Charge transfer with five strictly correlated electrons on 5 sites of a simple cubic lattice

A finite lattice model has five electrons, at most two per site. The sites are A (0,0,0), B (1,0,0), C (5,0,0), D (5,1,0), E (5,2,0). The screened pair energy 120 exp(−r/3)/r is rounded to w = 86, 31, 8, 7, 6, 5, 4, 4 at squared distances r² = 1, 4, 16, 17, 20, 25, 26, 29. A pair on one site has w = 130. For 0 ≤ x ≤ 1 the mean occupations are ρ = A 2 − x, B 1.1, C 1.1, D 0.2 + x, E 0.6. A plan is a mixture of configurations (lists of occupied sites) with these means, and V(x) is the least mean repulsion of any plan.

The pair energies are
    A   B   C   D   E
A 130  86   5   4   4
B     130   8   7   6
C         130  86  31
D             130  86
E                 130

Lower bounds. For a potential u on the sites, let c be the least of repulsion minus summed u over the 51 configurations. Averaging over a plan gives V(x) ≥ c + Σ u_i ρ_i(x), a line of slope u_D − u_A. Each u below is optimal at the stated x, and a configuration that attains c is in brackets.
1. At x = 0, u = (260, 265, 103, 56, 0) has c = 630 − 1153 = −523 (AABBC) and Σuρ = 936 − 204x, so V ≥ 413 − 204x.
2. At x = 1, u = (98, 104, 91, 100, 0) has c = 421 − 491 = −70 (AABCD) and Σuρ = 430.5 + 2x, so V ≥ 360.5 + 2x.
3. Lines 1 and 2 cross at x ≈ 0.25, where u = (98, 103, 47, 56, 0) has c = 421 − 402 = 19 (AABCD) and Σuρ = 372.2 − 42x, so V ≥ 391.2 − 42x.
4. Lines 1 and 3 cross at x ≈ 0.13, where u = (154, 159, 103, 56, 0) has c = 468 − 673 = −205 (AABCC) and Σuρ = 607.4 − 98x, so V ≥ 402.4 − 98x.
5. Lines 2 and 3 cross at x ≈ 0.70, where u = (98, 104, 48, 57, 0) has c = 421 − 405 = 16 (AABCD) and Σuρ = 374.6 − 41x, so V ≥ 390.6 − 41x.

Upper bounds. At both ends, and wherever the highest line changes, a plan attains it:
x = 0: 0.6 AABCE + 0.2 AABCD + 0.1 AABBC + 0.1 AABCC costs 0.6·365 + 0.2·421 + 0.1·630 + 0.1·468 = 413.
Lines 1 and 4, x = 10.6/106 = 0.1: 0.5 AABCE + 0.3 AABCD + 0.1 AABCC + 0.1 ABBCE costs 0.5·365 + 0.3·421 + 0.1·468 + 0.1·370 = 392.6.
Lines 4 and 3, x = 11.2/56 = 0.2: 0.4 AABCD + 0.4 AABCE + 0.1 ABBCE + 0.1 ABCCE costs 0.4·421 + 0.4·365 + 0.1·370 + 0.1·314 = 382.8.
Lines 3 and 5, x = 0.6: 0.4 AABCD + 0.4 ABCDE + 0.1 ABBCE + 0.1 ABCCE costs 0.4·421 + 0.4·323 + 0.1·370 + 0.1·314 = 366.
Lines 5 and 2, x = 30.1/43 = 0.7: 0.5 ABCDE + 0.3 AABCD + 0.1 ABBCD + 0.1 ABCCE costs 0.5·323 + 0.3·421 + 0.1·427 + 0.1·314 = 361.9.
x = 1: 0.5 ABCDE + 0.3 ABCDD + 0.1 ABBCD + 0.1 ABCCE costs 0.5·323 + 0.3·423 + 0.1·427 + 0.1·314 = 362.5.
Mixing neighbouring plans attains it in between, so V is exact throughout. Its greatest sag below its end-to-end chord is 20.1, and relative to that the largest gap was 97% with 2 lines, 18% with 3 and 0.49% with 4.

At a kink two potentials are optimal, so their difference stops a combination of counts n from fluctuating:
x | slope | in every optimal plan
0.1 | −204 → −98 | n(AB) = 3
0.2 | −98 → −42 | n(DE) = 1
0.6 | −42 → −41 | n(AE) = 2
0.7 | −41 → 2 | n(CD) = 2
For any bias b between −204 and −98, V(x) − bx is least at x = 0.1.